The binding threshold of a well with an algebraic tail in four dimensions

(a) A particle in four dimensions has H = −∇² + V with V = gP and P = 1/(1 + r²)² − 5/(1 + r²)³ (ħ²/2m = 1). Enclose the coupling g* > 0 above which it has a negative level.
(b) Enclose the coupling g* > 0 above which it has a negative level with angular momentum ℓ = 1. The rest is as in (a).
(c) Enclose the coupling g* > 0 above which it has a negative level with angular momentum ℓ = 3. The rest is as in (a).

Bounds are rounded outwards (lower ones down, upper ones up). Gaps and percentages come from the rounded numbers as printed.

(a) A lowest bound state would be nodeless, and so lie among radial states. Here ∇²ψ = ψ″ + 3ψ′/r, with weight r³. Put y = 1/(1 + r²) ∈ (0, 1], so that y′ = −2ry², r² = 1/y − 1 and P = y² − 5y³. For real W(r), integrating ‖ψ′ + Wψ‖² by parts gives H = A†A + U, with A = d/dr + W and U = V + div W − W², where div W = W′ + 3W/r. As A†A ≥ 0, H ≥ inf U, and a number lies under U if the difference can be written with no negative term. If U ≥ 0 at some g, nothing binds there or at any smaller g.

At g = 2, W = 2ry has
  div W = 4y + 4y² and W² = 4y − 4y²
  U = 10y² − 10y³ = 10y²(1 − y) ≥ 0
so g* ≥ 2.

At g = 4, W = r(2y + 2y²) has
  div W = 4y + 4y² + 8y³ and W² = 4y + 4y² − 4y³ − 4y⁴
  U = 4y² − 8y³ + 4y⁴ = 4y²(1 − y)² ≥ 0
so g* ≥ 4.

At g = 13/3, W = r(2y + 23y²/8 − y³/2) has
  div W = 4y + 4y² + 25y³/2 − 3y⁴ and W² = 4y + 15y²/2 − 335y³/64 − 585y⁴/64 + 25y⁵/8 − y⁶/4
  U = 5y²/6 − 755y³/192 + 393y⁴/64 − 25y⁵/8 + y⁶/4 = y²(y − 1/2)²[(1 − y)(21/8 − y/4) + 37/64] + y²(25/768 − y/96) ≥ 0
so g* ≥ 13/3.

Take ψ = (1 + 2y)φ with φ = y². Averaging over the normalized φ², ⟨yⁿ⁺¹⟩/⟨yⁿ⟩ = (n + 2)/(n + 4), so ⟨y⟩ = 1/2, ⟨y²⟩ = 3/10, ⟨y³⟩ = 1/5, ⟨y⁴⟩ = 1/7 and ⟨y⁵⟩ = 3/28. Then
  kinetic = ⟨16y + 80y² + 48y³ − 144y⁴⟩ = 8 + 24 + 48/5 − 144/7 = 736/35
  potential/g = ⟨y² − y³ − 16y⁴ − 20y⁵⟩ = 3/10 − 1/5 − 16/7 − 15/7 = −303/70
so it binds once g > (736/35)/(303/70) = 1472/303, and g* ≤ 1472/303 < 4.86.

So 4.33 ≤ g* ≤ 4.86, a gap of 12% of g* itself. Numerically (uncertified) g* ≈ 4.380. On the same scale the lower bounds 2.00, 4.00 and 4.33 miss it by 54%, 8.7% and 1.1%, and the upper by 11%.

(b) Writing ψ = rYf(r), with Y a spherical harmonic, makes f a radial function in 6 dimensions, with ∇²f = f″ + 5f′/r and weight r⁵. For real W(r), integrating ‖f′ + Wf‖² by parts gives H = A†A + U, with A = d/dr + W and U = V + div W − W², where div W = W′ + 5W/r.

At g = 6, W = 4ry has
  div W = 16y + 8y² and W² = 16y − 16y²
  U = 30y² − 30y³ = 30y²(1 − y) ≥ 0
so g* ≥ 6.

At g = 12, W = r(4y + 9y²/2) has
  div W = 16y + 17y² + 18y³ and W² = 16y + 20y² − 63y³/4 − 81y⁴/4
  U = 9y² − 105y³/4 + 81y⁴/4 = (81/4)y²(y − 2/3)² + 3y³/4 ≥ 0
so g* ≥ 12.

Take f = (1 + y)φ with φ = y³. Averaging over the normalized φ², ⟨yⁿ⁺¹⟩/⟨yⁿ⟩ = (n + 3)/(n + 6), so ⟨y⟩ = 1/2, ⟨y²⟩ = 2/7, ⟨y³⟩ = 5/28, ⟨y⁴⟩ = 5/42 and ⟨y⁵⟩ = 1/12. Then
  kinetic = ⟨36y + 60y² − 32y³ − 64y⁴⟩ = 18 + 120/7 − 40/7 − 160/21 = 458/21
  potential/g = ⟨y² − 3y³ − 9y⁴ − 5y⁵⟩ = 2/7 − 15/28 − 15/14 − 5/12 = −73/42
so it binds once g > (458/21)/(73/42) = 916/73, and g* ≤ 916/73 < 12.55.

So 12.00 ≤ g* ≤ 12.55, a gap of 4.4% of g* itself. Numerically (uncertified) g* ≈ 12.466. On the same scale the lower bounds 6.00 and 12.00 miss it by 52% and 3.7%, and the upper by 0.67%.

(c) Writing ψ = r³Yf(r), with Y a spherical harmonic, makes f a radial function in 10 dimensions, with ∇²f = f″ + 9f′/r and weight r⁹. For real W(r), integrating ‖f′ + Wf‖² by parts gives H = A†A + U, with A = d/dr + W and U = V + div W − W², where div W = W′ + 9W/r.

At g = 20, W = 8ry has
  div W = 64y + 16y² and W² = 64y − 64y²
  U = 100y² − 100y³ = 100y²(1 − y) ≥ 0
so g* ≥ 20.

At g = 39, W = r(7y + 10y²) has
  div W = 56y + 74y² + 40y³ and W² = 49y + 91y² − 40y³ − 100y⁴
  U = 7y + 22y² − 115y³ + 100y⁴ = y(y − 2/3)²(194/15 + 100y) + (27/5)y(y − 13/27)² ≥ 0
so g* ≥ 39.

Take f = φ = y⁷. Averaging over the normalized φ², ⟨yⁿ⁺¹⟩/⟨yⁿ⟩ = (n + 9)/(n + 14), so ⟨y⟩ = 9/14, ⟨y²⟩ = 3/7 and ⟨y³⟩ = 33/112. Then
  kinetic = ⟨196y − 196y²⟩ = 126 − 84 = 42
  potential/g = ⟨y² − 5y³⟩ = 3/7 − 165/112 = −117/112
so it binds once g > 42/(117/112) = 1568/39, and g* ≤ 1568/39 < 40.21.

So 39.00 ≤ g* ≤ 40.21, a gap of 3.0% of g* itself. Numerically (uncertified) g* ≈ 40.018. On the same scale the lower bounds 20.00 and 39.00 miss it by 50% and 2.5%, and the upper by 0.48%.